Lower bounds from smaller clusters, for charges (−2, +2, +2, −1) of masses (5, 2, 2, 1)

Four point charges move in continuous three-dimensional space, with H = Σ pᵢ²/2mᵢ + Σᵢ<ⱼ qᵢqⱼ/rᵢⱼ and ħ = 1. Particles 1 to 4 have charges −2, +2, +2, −1 and masses 5, 2, 2, 1. E is the bottom of the spectrum, at zero total momentum, with identical particles symmetric in space. Labels such as 12 name groups of particles. Bound E by splitting H.

Bounds are rounded outwards (lower ones down, upper ones up). Gaps, and percentages of them, come from the printed numbers.

If H is split into pieces, E is at least the sum of their ground energies. An attraction −g/r with kinetic energy νk²/2, where the momentum k is conjugate to the separation, has the ground energy −g²/(2ν). An isolated pair has ν = 1/mᵢ + 1/mⱼ:
attracting pairs | g | ν | energy alone
12, 13 | 4 | 0.7 | −80/7
24, 34 | 2 | 1.5 | −4/3

Drop the repulsions (14, 23) and divide each particle's kinetic energy equally among its attractions. Rounded down, the pairs get ν₁₂ = ν₁₃ = 0.35; ν₂₄ = ν₃₄ = 0.75, so E ≥ −½[2 × 16/0.35 + 2 × 4/0.75] ≥ −51.048. Better, particle 1 gives 0.5 to 12 and 0.5 to 13; 2 gives all to 12; 3 gives all to 13; 4 gives 0.5 to 24 and 0.5 to 34. Then ν₁₂ = ν₁₃ = 0.6; ν₂₄ = ν₃₄ = 0.5, and E ≥ −½[2 × 16/0.6 + 2 × 4/0.5] ≥ −34.667.

At zero total momentum p₁ can be eliminated, and any combination Σcₙpₙ with cⱼ − cᵢ = 1 (and c₁ = 0) is conjugate to the separation of i and j. A semidefinite program picks
k₁₂ = p₂ + 0.156p₃ + 0.341p₄, ν₁₂ = 0.667
k₁₃ = 0.156p₂ + p₃ + 0.341p₄, ν₁₃ = 0.667
k₂₄ = −0.144p₂ + 0.041p₃ + 0.856p₄, ν₂₄ = 0.712
k₃₄ = 0.041p₂ − 0.144p₃ + 0.856p₄, ν₃₄ = 0.712
To three decimals, Σνk² is 0.699p₂² + 0.699p₃² + 1.199p₄² + 0.399p₂·p₃ + 0.4p₂·p₄ + 0.4p₃·p₄, and twice the kinetic energy is 0.7p₂² + 0.7p₃² + 1.2p₄² + 0.4p₂·p₃ + 0.4p₂·p₄ + 0.4p₃·p₄. Unrounded, the latter minus the former is positive semidefinite. So E ≥ −½[2 × 16/0.667 + 2 × 4/0.712] ≥ −29.606.

A triple can also keep part of a repulsion. Each takes a positive part of the kinetic form, which fixes its three ν (rounded here, with their shares of the isolated values; the rest of each is spent in triples that lack that pair). Its energy is at least inf (hφ)/φ for its Hamiltonian h and any φ > 0 (Barta). Here log φ is a polynomial of 255 terms in compactified distances, and Bernstein expansions verify the infimum. With optimized shares:
123: potential −3.44/r₁₂ − 3.44/r₁₃ + 3.72/r₂₃, with ν₁₂ = 0.5765 (82%), ν₁₃ = 0.5765 (82%), ν₂₃ = 0.7100 (71%). Its pair 12 alone would have −10.26, and the triple is above −10.3827.
124 (and likewise 134): potential −0.56/r₁₂ − 1.34/r₂₄ + 1/r₁₄, with ν₁₂ = 0.1220 (17%), ν₂₄ = 0.5781 (39%), ν₁₄ = 0.2112 (18%). Its pair 24 alone would have −1.553, and the triple is above −1.5662.
234: potential −0.66/r₂₄ − 0.66/r₃₄ + 0.28/r₂₃, with ν₂₄ = 0.5473 (36%), ν₃₄ = 0.5473 (36%), ν₂₃ < 0.0001. Its pair 24 alone would have −0.3980, and the triple is above −0.8199.
So E ≥ −10.3827 − 2 × 1.5662 − 0.8199 ≥ −14.335.

From above, 200 correlated Gaussians give E ≤ −13.390, in ball arithmetic. Relative to that energy:
pieces | E ≥ | gap | seconds
pairs, equal shares | −51.048 | 281% | –
pairs, tuned shares | −34.667 | 159% | –
pairs, mixed momenta | −29.606 | 121% | 0.02
triples | −14.335 | 7.1% | 68
Thus −14.335 ≤ E ≤ −13.390, from the row for triples. Triples close 94% of the gap that pairs leave.

The rest is uncertified. The triples' own trial energies add up to −14.170, so up to about 17% of their gap comes from bounding them, and the rest from the splitting. With the repulsions dropped, the best triples would give about −29.2. In the Gaussian state the repulsion is 2.38 (14) and 7.28 (23), or 60% of the pairs' gap of 16.216. Each triple's mean in that state exceeds its bound. The last column is the loss, relative to |E|, of the best splitting without that triple and its copies.
triple | mean | excess, over all copies | loss without it
123 | −10.1441 | 0.2386 | 72%
124 (×2) | −1.3110 | 0.5104 | 21%
234 | −0.6244 | 0.1955 | 3.4%

The relaxations' optimal ⟨1/r⟩, beside the Gaussian state's:
pairs | coupling | pairs' optimum | triples' optimum | Gaussians
12, 13 | −4 | 6.00 | 3.7 | 3.92
14 | +2 | dropped | 0.90 | 1.19
23 | +4 | dropped | 1.2 | 1.82
24, 34 | −2 | 2.81 | 1.5 | 1.27